Spin-polarized electrons in the n = 2 Landau level at ν = 1/7 with finite-thickness Coulomb repulsion: bounds in the thermodynamic limit

Spin-polarized electrons are restricted to the n = 2 Landau level of the infinite plane, at filling ν = 1/7. In units of the magnetic length ℓ and e²/ℓ, the potential's Fourier transform is 2πf(q)/q with f = (8 + 18 q + 12 q²)/[8(1 + 2 q)³], the level's form factor is F(q) exp(−q²/4) with F = 1 − q² + (1/8) q⁴, and a uniform background cancels the q = 0 term. Bound e, the least energy per particle of a translation-invariant state.

Bounds are rounded outwards (lower ones down, upper ones up). Gaps come from the printed numbers.

A full level has the exchange energy −X, with X = ½∫ f F² exp(−q²/2) dq ≈ 0.141190 (rounded up), and uniform Hartree–Fock has e₀ = −νX ≈ −0.02017. Fourier components b_G of the local filling add Σ b_G² U(G)/(2ν), where U is the direct minus the exchange potential. These periodic states (the crystals are triangular), averaged over translations, bound e from above. Each shows its first shells with |b_G| > 0.002, with U at the unrounded G, and r collects the other shells and the rounding.
Stripes of wave number 0.85, G ≈ 0.85, 1.70, 2.55: e₀ + (7/2)·[2·0.138²·(−0.242) + 2·0.124²·(−0.233) + 2·0.103²·(−0.224) + r] ≤ −0.109, with r ≈ −0.0044.
Electron crystal, G ≈ 1.02, 1.76, 2.04: e₀ + (7/2)·[6·0.110²·(−0.256) + 6·0.066²·(−0.232) + 6·0.051²·(−0.230) + r] ≤ −0.12518, with r ≈ −0.001765.
Two-electron bubbles, G ≈ 0.72, 1.25, 1.44: e₀ + (7/2)·[6·0.109²·(−0.199) + 6·0.059²·(−0.248) + 6·0.041²·(−0.239) + r] ≤ −0.111, with r ≈ −0.0043.
Three-electron bubbles, G ≈ 0.59, 1.02, 1.18: e₀ + (7/2)·[6·0.109²·(−0.093) + 6·0.058²·(−0.256) + 6·0.039²·(−0.252) + r] ≤ −0.085, with r ≈ −0.0046.

The pair projector on relative angular momentum m has the Fourier transform 4π L_m(q²) exp(−q²/2), with Laguerre's L_m. A positive-definite interaction costs at least its Hartree energy less its self-energy, which for that projector is ν − (−1)^m per particle. Pairs with even m don't occur, so their energies can be changed freely, and the others can be lowered. So add any pair energies w_m with w_m ≤ 0 for odd m and P(q) = f F² + 2q Σ w_m L_m(q²) ≥ 0 for q ≥ 0. Then e ≥ −X − (6/7) Σ_even w_m + (8/7) Σ_odd w_m.
With w₀, …, w₆ = −0.007, 0, −0.003, −0.003, −0.005, −0.002, 0, Σ w_m L_m(x) = −0.02 + 0.045 x − 0.062 x²/2! + 0.043 x³/3! − 0.015 x⁴/4! + 0.002 x⁵/5!, at x = q². An exact root count shows P ≥ 0, with local minima of 0.0011 at q ≈ 1.10, 0.0057 at q ≈ 2.18 and 0.029 at q ≈ 3.56. So e ≥ −0.14119 + (−6/7)·(−0.015) + (8/7)·(−0.005) ≥ −0.13405.
With w₀, …, w₈ = −0.0165, −0.0059, −0.008, −0.0066, −0.0079, −0.0039, −0.0016, −0.0005, 0, Σ w_m L_m(x) = −0.0509 + 0.1059 x − 0.1487 x²/2! + 0.1267 x³/3! − 0.0689 x⁴/4! + 0.024 x⁵/5! − 0.0051 x⁶/6! + 0.0005 x⁷/7!, at x = q². An exact root count shows P ≥ 0, with local minima of 8.3×10⁻⁵ at q ≈ 1.06, 2.8×10⁻⁵ at q ≈ 2.03, 0.025 at q ≈ 3.11 and 0.56 at q ≈ 4.49. So e ≥ −0.14119 + (−6/7)·(−0.034) + (8/7)·(−0.0169) ≥ −0.13137.

The table gives nearly the best such bound, with w_m to six places, as more m are used, so its rows are separate certificates that can beat the more coarsely rounded working above. It also describes the dual optimum (uncertified): the rings where P = 0, which carry all its structure factor, and its pairs per particle in each channel, which would be 2/7 without correlations.
m ≤ | e ≥ | gap | first rings, q | pairs, m = 1, 3, … | time
0 | −0.14119 | 15% | – | – | 20 ms
2 | −0.14119 | 15% | – | – | 60 ms
4 | −0.14119 | 15% | – | – | 50 ms
6 | −0.13334 | 7.8% | 1.09, 2.25, 3.62 | 0.04, 0, 0 | 0.2 s
8 | −0.13121 | 5.7% | 1.06, 2.04, 3.13 | 0, 0, 0, 0 | 0.1 s
12 | −0.13033 | 4.9% | 1.02, 1.89, 2.78 | 0, 0, 0, 0 | 0.2 s
20 | −0.13030 | 4.9% | 1.02, 1.88, 2.72 | 0, 0, 0, 0 | 0.4 s
32 | −0.13023 | 4.8% | 1.02, 1.78, 2.11 | 0, 0, 0, 0 | 1 s
So −0.13023 ≤ e ≤ −0.12518, with the lower bound from the row m ≤ 32, whose own certificate isn't printed. Gaps are shares of e₀ − (−0.12518) = 0.10501, and include the trial state's error.

Other fillings, with m ≤ 20:
ν | e ≥ | e ≤ | best state tried
1/6 | −0.13189 | −0.12589 | electron crystal
1/4 | −0.13432 | −0.12716 | two-electron bubbles
1/3 | −0.13624 | −0.12906 | two-electron bubbles
2/5 | −0.13746 | −0.12973 | three-electron bubbles
1/2 | −0.13831 | −0.13090 | three-electron bubbles